Building a superpotential for the Debye-screened Cornell potential for charmonium, one function at a time

In the continuum in three dimensions, H = −0.625∇² + V(r), in GeV and GeV⁻¹, for two quarks of mass 1.6, with V(r) = −0.5e^(−0.1r)/r + 2(1 − e^(−0.1r)). Bound the lowest level E with ℓ = 2 and with ℓ = 4 by factorizing H. Errors are relative to the binding energy below V(∞) = 2.

Bounds are rounded outwards (lower ones down, upper ones up). Errors come from the printed numbers, unless stated otherwise.

For ℓ = 2 and any φ(r), let A = d/dr − 3/r + φ. On reduced radial functions H = 0.625A†A + L, where L = V + 0.625(φ′ + 6φ/r − φ²), so E ≥ inf L (Barta), as A†A ≥ 0. If the solution of Au = 0 has a finite norm and energy, it gives the upper bound ⟨L⟩. Maximizing inf L is a convex problem. Of 27 candidate terms, each step adds the one that does best and can be rounded and proved in interval arithmetic, with near ties going to the shorter formula. A few of the others, picked by rank, are compared with it, using unrounded and uncertified optima. The tables give each step's bounds, L at a few radii, and the time to round and prove the lower bound. Errors are measured from the middle of the node count's interval.

1. Alone, a constant leaves an error of 5.5%. Using 1/(20 + r) instead would make it 1.3 times as large, and using e^(−0.05r) instead would make it 1.4 times as large. With φ = 0.7, L = 2.625/r + 1.69375 − 0.5e^(−0.1r)/r − 2e^(−0.1r) ≥ 0.925, tightest at r ≈ 4.0. Here u = r³ exp(−0.7r).
2. Adding e^(−0.2r) removes 96% of the error. That gain would be 95% as large with r e^(−0.05r), 89% with r/√(25 + r²) and under 1% with 1/r. With φ = 1.13 − 0.987e^(−0.2r), L = 4.2375/r + 1.2019375 − 0.5e^(−0.1r)/r − 2e^(−0.1r) − 3.70125e^(−0.2r)/r + 1.5175125e^(−0.2r) − 0.608855625e^(−0.4r) ≥ 0.9792, tightest at r ≈ 4.9. Here u = r³ exp(−1.13r − 4.935e^(−0.2r)).
3. Adding r e^(−0.05r) removes 79% of the error. That gain would be 99.8% as large with r/√(25 + r²), 77% with e^(−0.5r) and 51% with 1/r. With φ = 0.8 − 0.628e^(−0.2r) + 0.05164r e^(−0.05r), L = 3/r + 1.6 + 0.225925e^(−0.05r) − 0.05325375r e^(−0.05r) − 0.5e^(−0.1r)/r − 2e^(−0.1r) − 0.001666681r²e^(−0.1r) − 2.355e^(−0.2r)/r + 0.7065e^(−0.2r) + 0.0405374r e^(−0.25r) − 0.24649e^(−0.4r) ≥ 0.98083, tightest at r ≈ 3.0 and 5.7.
4. Adding e^(−0.5r) removes 94% of the error. That gain would be 99.8% as large with 1/(5 + r). With φ = 0.41 − 0.1087e^(−0.2r) + 0.106237r e^(−0.05r) − 0.16575e^(−0.5r), φ′ = 0.02174e^(−0.2r) + 0.00531185(20 − r)e^(−0.05r) + 0.082875e^(−0.5r) and L ≥ 0.981224, tightest at r ≈ 1.7, 3.5 and 6.2.

A validated node count gives 0.98125111 < E < 0.98125113.
step | lower | error | upper | error | L(2) | L(3.1) | L(4.5) | L(6.1) | L(9) | time
1 | 0.925 | 5.5% | 0.996 | 1.4% | 1.164 | 0.955 | 0.931 | 0.993 | 1.150 | 6 ms
2 | 0.9792 | 0.20% | 0.981290 | 0.0038% | 0.9817 | 0.9815 | 0.9794 | 0.9812 | 1.0033 | 20 ms
3 | 0.98083 | 0.041% | 0.9812535 | 0.00023% | 0.98315 | 0.98086 | 0.98104 | 0.98088 | 0.98642 | 30 ms
4 | 0.981224 | 0.0027% | 0.981251196 | 7.5×10⁻⁶% | 0.981235 | 0.981228 | 0.981235 | 0.981225 | 0.982174 | 80 ms

Refitting without one term multiplies the final unrounded error by 65 (a constant), 5.6 (e^(−0.2r)), 29 (r e^(−0.05r)) and 16 (e^(−0.5r)). At step 3 the dual optimum (uncertified), the lowest-energy distribution that these terms can't rule out, puts probabilities 0.417 and 0.583 at r ≈ 2.97 and 5.75. Its ⟨r⟩ ≈ 4.59 and ⟨V⟩ ≈ 0.643 compare with the true 4.60 and 0.644.

For ℓ = 4, L = V + 0.625(φ′ + 10φ/r − φ²).

1. Alone, a constant leaves an error of 5.4%. Using 1/(20 + r) instead would make it 1.5 times as large, and using e^(−0.05r) instead would make it 1.7 times as large. With φ = 0.8, L = 5/r + 1.6 − 0.5e^(−0.1r)/r − 2e^(−0.1r) ≥ 1.284, tightest at r ≈ 6.7. Here u = r⁵ exp(−0.8r).
2. Adding r e^(−0.05r) removes 97% of the error. That gain would be 99% as large with r e^(−0.0025r²). With φ = 0.216 + 0.11396r e^(−0.05r), L = 1.35/r + 1.97084 + 0.783475e^(−0.05r) − 0.03433045r e^(−0.05r) − 0.5e^(−0.1r)/r − 2e^(−0.1r) − 0.008116801r²e^(−0.1r) ≥ 1.3199, tightest at r ≈ 5.8 and 11. Here u = r⁵ exp(−0.216r + 45.584e^(−0.05r) + 2.2792r e^(−0.05r)).
3. Adding r/(25 + r²) removes 90% of the error. That gain would be 99.6% as large with 1/(5 + r). With φ = 0.109 + 0.12185r e^(−0.05r) + 0.701r/(25 + r²), φ′ = 0.0060925(20 − r)e^(−0.05r) − 0.701(5 + r)(r − 5)/(25 + r²)² and L ≥ 1.320753, tightest at r ≈ 8.5.

A validated node count gives 1.320845453 < E < 1.320845454.
step | lower | error | upper | error | L(3) | L(5.2) | L(6.9) | L(8.8) | L(10) | time
1 | 1.284 | 5.4% | 1.3298 | 1.3% | 1.662 | 1.315 | 1.285 | 1.315 | 1.346 | 5 ms
2 | 1.3199 | 0.14% | 1.320860 | 0.0021% | 1.3473 | 1.32022 | 1.32027 | 1.32042 | 1.32006 | 20 ms
3 | 1.320753 | 0.014% | 1.32084625 | 0.00012% | 1.320791 | 1.320764 | 1.320791 | 1.320760 | 1.321010 | 60 ms

At step 3 the dual optimum (uncertified), the lowest-energy distribution that these terms can't rule out, puts probabilities 0.013, 0.428 and 0.559 at r ≈ 2.95, 5.22 and 8.41. Its ⟨r⟩ ≈ 6.97 and ⟨V⟩ ≈ 0.950 compare with the true 6.99 and 0.950.

These factorizations alone put the excitation energy between 0.33950 and 0.33963.